A Landau-level droplet of eight bosons at L = 11 with V₀ and V₂ repulsion: bounds from smaller clusters

Eight bosons in the plane are restricted to one Landau level, with orbitals of angular momentum 0, 1, 2, … and total angular momentum L = 11, which leaves 52 states. A pair of relative angular momentum m (even) has the energy V_m = 1 at m = 0, 0.25 at m = 2 and 0 beyond. Bound the least interaction energy E.

After allowing for any numerical error, bounds are rounded outwards (lower ones down, upper ones up), the certificate's constant down, and the first term of each S(x) up. Gaps come from the printed numbers.

The energy is Σ V_m n_m, where n_m ≥ 0 is the mean number of pairs with that m, so conditions on the n_m bound it from below. The m of the 28 pairs sum to 8/2 times the part of L that isn't in the centre of mass, so Σ m n_m ≤ 8·11/2 = 44, a mean m ≤ 11/7. The optimum, on the convex hull of V_m, is n₀ = 6 and n₂ = 22, with V₀ = 1 and V₂ = 0.25, so E ≥ 6·1 + 22·0.25 → 11.50.

The guiding-centre structure factor at wave number √x is a mean square. Averaged over directions, that says S(x) = 4 exp(x/2) + Σ n_m L_m(x) ≥ 0, with Laguerre's L_m. With the first term rounded up, that optimum has S(1.5) ≈ 8.47 + 6·1.000 + 22·(−0.875) ≈ −4.8. Imposing it at 19 points up to x = 5 gives 12.47, at n₀ ≈ 7.94, n₂ ≈ 18.12 and n₄ ≈ 1.94 (rounded afterwards). The rounded certificate is V_m ≥ 0.797 − 0.185 m + 0.203 L_m(1.5) for m = 0, 2, …, 10, so E ≥ 28·0.797 − 0.185·44 − 0.203·8.47 ≥ 12.45. The unrounded certificate, which isn't printed, proves the stronger 12.47.

Clusters give another bound. Let e_k(M) be the least energy of k particles with angular momentum M. Any k of the eight have the same energy per pair as the whole, and a mean internal M ≤ 11(k − 1)/7, so the lower convex hull of e_k over all M ≤ 11 bounds that energy. Only M near the mean are listed, but the hull also takes in the others, bounded by diagonalization or by the hull for k − 1.
k = 3, mean M ≤ 22/7: for M = 0 to 8, e₃ ≥ 3, 3, 1.875, 1.3125, 1.3125, 1.0312, 0.4367, 0.4367, 0.4367. The one internal state at M = 3 has (3 V₀ + 9 V₂)/4. The hull rests on M = 3 and 6, so E ≥ (28/3)·[(20/21)·1.3125 + (1/21)·0.4367] ≥ 11.86.
k = 4, mean M ≤ 33/7: for M = 0 to 9, e₄ ≥ 6, 5.9999, 4.5, 3.75, 3, 2.9999, 2.2544, 1.9634, 1.4992, 1.4992. The hull rests on M = 4 and 8, so E ≥ (28/6)·[(23/28)·3 + (5/28)·1.4992] ≥ 12.74.
k = 5, mean M ≤ 44/7: for M = 2 to 11, e₅ ≥ 8.125, 7.1875, 6.25, 5.3125, 5.0993, 4.6021, 3.8072, 3.5445, 2.9793, 2.9793. The hull rests on M = 5 and 8, so E ≥ (28/10)·[(4/7)·5.3125 + (3/7)·3.8072] ≥ 13.06.
k = 6, mean M ≤ 55/7: for M = 3 to 11, e₆ ≥ 11.625, 10.5, 9.375, 8.25, 8.2499, 7.2158, 6.527, 5.9155, 5.625. The hull rests on M = 6 and 10, so E ≥ (28/15)·[(15/28)·8.25 + (13/28)·5.9155] ≥ 13.37.
k = 7, mean M ≤ 66/7: for M = 5 to 11, e₇ ≥ 14.4375, 13.125, 11.8125, 11.6642, 10.7319, 9.7579, 9.2081. The hull rests on M = 7 and 10, so E ≥ (28/21)·[(4/21)·11.8125 + (17/21)·9.7579] ≥ 13.53.

From above, the best single configuration, in the orbitals 1⁷ 4¹ (exponents are occupations), has n₀, n₂, …, n₁₀ ≈ 12.69, 11.38, 3.94, 0, 0, 0 and, from all its unrounded n_m, E ≤ 15.54. Diagonalization gives 10.21, 13.92, 3.54, 0.33, 0.003, 2×10⁻⁶ and E ≤ 13.69.
bound | largest matrix | E ≥ | gap/13.69 | time
pairs | 1 | 11.50 | 16% | –
pairs and S(x) | 1 | 12.47 | 8.9% | 2 ms
k = 3 | 10 | 11.86 | 13% | 10 ms
k = 4 | 23 | 12.74 | 6.9% | 10 ms
k = 5 | 37 | 13.06 | 4.6% | 10 ms
k = 6 | 44 | 13.37 | 2.3% | 10 ms
k = 7 | 49 | 13.53 | 1.2% | 10 ms

For L = 8 to 13, the best of these methods, rerun at each L, put E in [16.00, 16.01], [15.23, 16.01], [14.31, 14.75], [13.53, 13.69], [12.75, 12.94], [11.98, 12.32]. So it falls strictly on reaching L = 10, 11, 12 and 13, where the lowest state can't be a centre-of-mass excitation.